Casimir inequalities for a spin-(1, 1, ½, ½, ½) Heisenberg strip with five sites, two triangles and one pentagon per cell

Each cell n ∈ ℤ has spins aₙ, bₙ, cₙ, dₙ and fₙ of lengths 1, 1, ½, ½ and ½ (ħ = 1), and

H = Σₙ [aₙ·bₙ + aₙ·cₙ + fₙ·aₙ₊₁ + aₙ·dₙ + dₙ·aₙ₊₁ + bₙ·dₙ + dₙ·bₙ₊₁ + cₙ·fₙ].

Bound the ground-state energy per cell, e, in exact rationals by adding angular momenta.

Bounds and percentage ranges are rounded outwards (lower ends down, upper ends up), but a fraction's decimal after ≈ is rounded to the nearest. The gap and percentages come from the printed bounds.

Averaged over n, let x = ⟨aₙ·bₙ⟩, y = ⟨aₙ·cₙ + fₙ·aₙ₊₁⟩/2, z = ⟨aₙ·dₙ + dₙ·aₙ₊₁⟩/2, u = ⟨bₙ·dₙ + dₙ·bₙ₊₁⟩/2 and v = ⟨cₙ·fₙ⟩, so that e = x + 2y + 2z + 2u + v. A block here is two groups of spins, with one coupling inside each and one between them. The pairs in a group of total length A add up to [A(A + 1) − Σs(s + 1)]/2, and groups of lengths A ≥ B have a scalar product in [−B(A + 1), AB]. A block's lowest level, averaged over its images under the lattice's symmetries, is a linear inequality on the means, and a linear program combines these.

Single bonds give x ≥ −2, y ≥ −1, z ≥ −1, u ≥ −1 and v ≥ −3/4, so e ≥ −2 − 2 − 2 − 2 − 3/4 = −35/4 = −8.75.

Blocks of three spins:
- (a₁ + b₁ + d₁)² ≥ 3/4 (spin ½ or more) puts its three pairs' sum at or above (3/4 − 2×2 − 3/4)/2, so x + z + u ≥ −2 (the last optimum had −4).
- With a₁ + b₁ of length 0, 1 or 2, 4 d₁·(a₁ + b₁) + a₁·b₁ is at least 0 − 2 = −2, −4 − 1 = −5 or −6 + 1 = −5, so x + 4z + 4u ≥ −5 (was −10).
- f₁·(c₁ + a₂) ≥ −½×(3/2 + 1), so y + v ≥ −5/4 (was −7/4).
Then e = (2/3)(x + z + u) + (1/3)(x + 4z + 4u) + y + (y + v) ≥ −4/3 − 5/3 − 1 − 5/4 = −21/4 = −5.25. An optimal point is x = −1, y = −1, z = −1/4, u = −3/4, v = −1/4. Such blocks of four, five or six gain nothing in x, y, z, u and v alone.

Bring in the uncoupled p = ⟨bₙ·cₙ + fₙ·bₙ₊₁⟩/2, q = ⟨cₙ·dₙ + dₙ·fₙ⟩/2 and r = ⟨dₙ·cₙ₊₁ + fₙ·dₙ₊₁⟩/2, which must cancel in the end:
- With a₁ + c₁ + d₁ of length 0, 1 or 2, b₁·(a₁ + c₁ + d₁) + 2 (a₁·c₁ + a₁·d₁ + c₁·d₁) is at least 0 − 7/2 = −7/2, −2 − 3/2 = −7/2 or −3 + 5/2 = −1/2, so x + 2y + 2z + u + p + 2q ≥ −7/2.
- With f₁ + a₂ + b₂ of length ½, 3/2 or 5/2, (d₁ + d₂)·(f₁ + a₂ + b₂) + f₁·a₂ + f₁·b₂ + a₂·b₂ is at least −1 − 2 = −3, −5/2 − 1/2 = −3 or −7/2 + 2 = −3/2, so x + y + 2z + 2u + p + q + r ≥ −3.
- With d₁ + a₂ of length ½ or 3/2, (d₁ + a₂)·(f₁ + b₂ + c₂) + 2 d₁·a₂ is at least −3/2 − 2 = −7/2 or −9/2 + 1 = −7/2, so x + 2y + 2z + u + q + r ≥ −7/2.
- With d₁ + b₂ of length ½ or 3/2, −3 c₂·(d₁ + b₂) + d₁·b₂ is at least −3/4 − 1 = −7/4 or −9/4 + 1/2 = −7/4, so u − 3p − 3r ≥ −7/4.
- With c₁ + f₁ of length 0 or 1, −2 d₁·(c₁ + f₁) + c₁·f₁ is at least 0 − 3/4 = −3/4 or −1 + 1/4 = −3/4, so v − 4q ≥ −3/4.
Then e = (1/7)(x + 2y + 2z + u + p + 2q) + (5/7)(x + y + 2z + 2u + p + q + r) + (1/7)(x + 2y + 2z + u + q + r) + (5/7)(y + v) + (2/7)(u − 3p − 3r) + (2/7)(v − 4q) ≥ −1/2 − 15/7 − 1/2 − 25/28 − 1/2 − 3/14 = −19/4 = −4.75. An optimal point is x = −1/2, y = −1, z = −3/8, u = −5/8, v = −1/4, p = 1/8, q = 1/8, r = 1/4.

All two-group blocks of up to six among seven consecutive spins (ordered a₁, b₁, c₁, d₁, f₁, a₂, …), with 19 unknowns, give e ≥ −4.5175 from 16 inequalities, a separate certificate that is not printed. The uncoupled p, q and r were picked with hindsight, by trying subsets of the means in this program's certificate.

From above, take products of blocks in which two groups at full length are coupled to their least total spin. The projection theorem gives the moments, and a bond between blocks has their product. Periods of 1 and 2 cells were searched.
- Single spins, repeated every two cells: point a₁, d₁, f₁, b₂, c₂, d₂ up and b₁, c₁, a₂, f₂ down. Then x = −1, y = −1/2, z = (−2×1/2 + 2×1/2)/4 = 0, u = (−2×1/2 + 2×1/2)/4 = 0 and v = −1/4, so e ≤ −9/4 = −2.25.
- Pairs, repeated every two cells: couple a₁ with b₁ to a singlet, so that ⟨a₁·b₁⟩ = −2; couple c₁ with f₁ to a singlet, so that ⟨c₁·f₁⟩ = −3/4; likewise c₂ with f₂; couple a₂ with d₁ to total spin ½, pointing up, so that ⟨d₁·a₂⟩ = −1, ⟨aᶻ₂⟩ = 2/3 and ⟨dᶻ₁⟩ = −1/6; likewise b₂ with d₂, pointing down. Then x = (−2 − 4/9)/2 = −11/9, y = 0, z = (−1 + 2×0 + 1/9)/4 = −2/9, u = (2×0 − 1 + 1/9)/4 = −2/9 and v = −3/4, so e ≤ −103/36 ≈ −2.8611.
- Up to five spins, repeated every two cells: couple d₁ + d₂ (spin 1) with b₂ to a singlet, so that, for example, ⟨d₁·b₂⟩ = −1; likewise f₁ + c₂ with a₂; couple f₂ + b₃ + c₃ (spin 2) with a₃ to total spin 1, pointing up, so that, for example, ⟨a₃·b₃⟩ = −3/2, ⟨f₂·a₃⟩ = −3/4, ⟨bᶻ₃⟩ = 3/4, ⟨fᶻ₂⟩ = 3/8 and ⟨aᶻ₃⟩ = −1/2. Then x = (−3/2 + 0)/2 = −3/4, y = (−2×1 − 2×3/4)/4 = −7/8, z = 0, u = (2×0 − 2×1)/4 = −1/2 and v = 0, so e ≤ −7/2 = −3.5.

Numerically, locally translation-invariant density matrices on 9 spins certify e ≥ −4.190 (2 s for the best cluster tried), and a matrix-product state of bond dimension 32 certifies e ≤ −4.020 (1 s). The gap between the rational bounds −4.5175 (from all two-group blocks) and −7/2 is 1.02, about 25% of |e| ≈ 4.020. By the numerical bounds, the rational lower bound's own error is 32 to 49% of that gap.

The matrix-product state has x = −1.091, y = −0.717, z = −0.089, u = −0.479, v = −0.358, p = 0.304, q = 0.029 and r = 0.034 (uncertified). Its excess over −19/4 is the sum of each inequality's slack times its multiplier:

inequality | slack | multiplier | product
x + 2y + 2z + u + p + 2q ≥ −7/2 | 0.680 | 1/7 | 0.097
x + y + 2z + 2u + p + q + r ≥ −3 | 0.423 | 5/7 | 0.302
x + 2y + 2z + u + q + r ≥ −7/2 | 0.381 | 1/7 | 0.054
y + v ≥ −5/4 | 0.175 | 5/7 | 0.125
u − 3p − 3r ≥ −7/4 | 0.257 | 2/7 | 0.073
v − 4q ≥ −3/4 | 0.276 | 2/7 | 0.079

These products, from the rounded means, add up to 0.730.

With coupling J on the v bonds, e = x + 2y + 2z + 2u + Jv. Leaving out the uncoupled pairs, the inequalities above give:

J | optimal x, y, z, u, v | e ≥
0 to 2 | −1, −1, −1/4, −3/4, −1/4 | −5 − (1/4)J
2 to 4 | −1, −1/2, −1/4, −3/4, −3/4 | −4 − (3/4)J